Two electrons in LiHe³⁺, with neighbouring nuclei 1.1 bohr apart

Nuclei of charges 3 and 2 are fixed 1.1 bohr apart. In atomic units and in the continuum, an electron has h = −∇²/2 − Σ Zₖ/rₖ. Bound the lowest level E of H = h₁ + h₂ + 1/r₁₂.

Final and intermediate bounds are rounded outwards (lower ones down, upper ones up). Gaps come from the printed bounds.

1. The united atom. Sharing the kinetic energy and the repulsion as 3/5, 2/5 makes H an average of ions of charge 5. Their bare ground state has ⟨r₁₂⟩ = 7/16, so Bazley's projection gives E ≥ −25 + min(16/7, 75/8) = −159/7 ≥ −22.72.

2. The two lowest levels e₁ and e₂ of h. With K = (κ² − ∇²)/2, each 1/rₖ is K/κ on e^(−κrₖ) and at most K/(2κ) on its K-orthogonal complement (Coulomb Sturmians). In K's inner product their normalized overlap is S = (1 + κd)e^(−κd) at distance d. So h's nth level is at least −κ²/2 if Σ Zₖ + λₙ ≤ 2κ, where λₙ is the nth largest eigenvalue of SₖₗZₗ.
At κ = 4.02, S is at most 0.0652 (d = 1.1), and λ₁ is at most the largest row sum with the weights 1, 0.19:
nucleus 1: 3 + 0.38·0.0652 ≤ 3.025
nucleus 2: 2 + (3·0.0652)/0.19 ≤ 3.030
As 5 + 3.030 ≤ 2·4.02, e₁ ≥ −4.02²/2 ≥ −8.09.
At κ = 3.50, S, rounded up by less than 0.001, is 0.104, and by interlacing λ₂ is at most the largest absolute row sum after removing nucleus 1:
nucleus 2: 2
As 5 + 2 ≤ 2·3.50, e₂ ≥ −6.13. Without repulsion, E ≥ −2·8.09 = −16.18.

3. Projecting on the unknown orbital. With Δ = e₂ − e₁, the dipole sum rule limits each coordinate's variance in h's ground state to 1/(2Δ), so ⟨r₁₂⟩ ≤ √(3/Δ) for two electrons in it. Bazley's bound 2e₁ + min(√(Δ/3), Δ) rises with both levels, so their lower bounds may stand in.
E ≥ −2·8.09 + min(√(1.96/3), 1.96) ≥ −15.38.

4. A trial state. Put both electrons in e^(−s) at nucleus 1, with s = 2.7r. Its kinetic energy is (1/2)·2.7², its self-repulsion is (5/8)·2.7, and its potential is 2.7·v(s), with v = 1/s − (1/s + 1)e^(−2s).
Charge 3 at the centre: v = 1.
Charge 2 at distance 1.1: s = 2.97 and v ≥ 0.33318.
So E ≤ 2.7² − 5.4·(3 + 2·0.33318) + (5/8)·2.7 ≤ −10.82.

Result: −15.38 ≤ E ≤ −10.82. Relative to the trial state's total binding, 10.82, the gaps are 110% (united atom), 49.5% (no repulsion) and 42.1% (sum rule). A Gaussian basis gives e₁ ≈ −6.44 and e₂ ≈ −4.08 (uncertified), with which step 3 would give −11.99.

Second case. Nuclei of charges 3 and 2 are fixed 1.4 bohr apart.

1. The united atom. As in the last case.

2. The two lowest levels e₁ and e₂ of h.
At κ = 4.01, S is at most 0.0242 (d = 1.4), and λ₁ is at most the largest row sum with the weights 1, 0.072:
nucleus 1: 3 + 0.144·0.0242 ≤ 3.004
nucleus 2: 2 + (3·0.0242)/0.072 ≤ 3.009
As 5 + 3.009 ≤ 2·4.01, e₁ ≥ −4.01²/2 ≥ −8.05.
At κ = 3.50, S, rounded up by less than 0.001, is 0.044, and by interlacing λ₂ is at most the largest absolute row sum after removing nucleus 1:
nucleus 2: 2
As 5 + 2 ≤ 2·3.50, e₂ ≥ −6.13. Without repulsion, E ≥ −2·8.05 = −16.1.

3. Projecting on the unknown orbital.
E ≥ −2·8.05 + min(√(1.92/3), 1.92) = −15.3.

4. A trial state. Put both electrons in e^(−s) at nucleus 1, with s = 2.7r. Its kinetic energy is (1/2)·2.7², its self-repulsion is (5/8)·2.7, and its potential is 2.7·v(s), with v = 1/s − (1/s + 1)e^(−2s).
Charge 3 at the centre: v = 1.
Charge 2 at distance 1.4: s = 3.78 and v ≥ 0.26389.
So E ≤ 2.7² − 5.4·(3 + 2·0.26389) + (5/8)·2.7 ≤ −10.07.

Result: −15.3 ≤ E ≤ −10.07. Relative to the trial state's total binding, 10.07, the gaps are 126% (united atom), 59.9% (no repulsion) and 51.9% (sum rule). A Gaussian basis gives e₁ ≈ −5.98 and e₂ ≈ −3.94 (uncertified), with which step 3 would give −11.14.

Third case. Nuclei of charges 3 and 2 are fixed 2 bohr apart.

1. The united atom. As in the last case.

2. The two lowest levels e₁ and e₂ of h.
At κ = 4.01, S is at most 0.0030 (d = 2), and λ₁ is at most the largest row sum with the weights 1, 0.01:
nucleus 1: 3 + 0.02·0.0030 ≤ 3.001
nucleus 2: 2 + (3·0.0030)/0.01 = 2.9
As 5 + 3.001 ≤ 2·4.01, e₁ ≥ −4.01²/2 ≥ −8.05.
At κ = 3.50, S, rounded up by less than 0.001, is 0.008, and by interlacing λ₂ is at most the largest absolute row sum after removing nucleus 1:
nucleus 2: 2
As 5 + 2 ≤ 2·3.50, e₂ ≥ −6.13. Without repulsion, E ≥ −2·8.05 = −16.1.

3. Projecting on the unknown orbital. As in the last case.

4. A trial state. Put both electrons in e^(−s) at nucleus 1, with s = 2.7r. Its kinetic energy is (1/2)·2.7², its self-repulsion is (5/8)·2.7, and its potential is 2.7·v(s), with v = 1/s − (1/s + 1)e^(−2s).
Charge 3 at the centre: v = 1.
Charge 2 at distance 2: s = 5.4 and v ≥ 0.18516.
So E ≤ 2.7² − 5.4·(3 + 2·0.18516) + (5/8)·2.7 ≤ −9.22.

Result: −15.3 ≤ E ≤ −9.22. Relative to the trial state's total binding, 9.22, the gaps are 146% (united atom), 74.6% (no repulsion) and 65.9% (sum rule). A Gaussian basis gives e₁ ≈ −5.51 and e₂ ≈ −3.52 (uncertified), with which step 3 would give −10.21.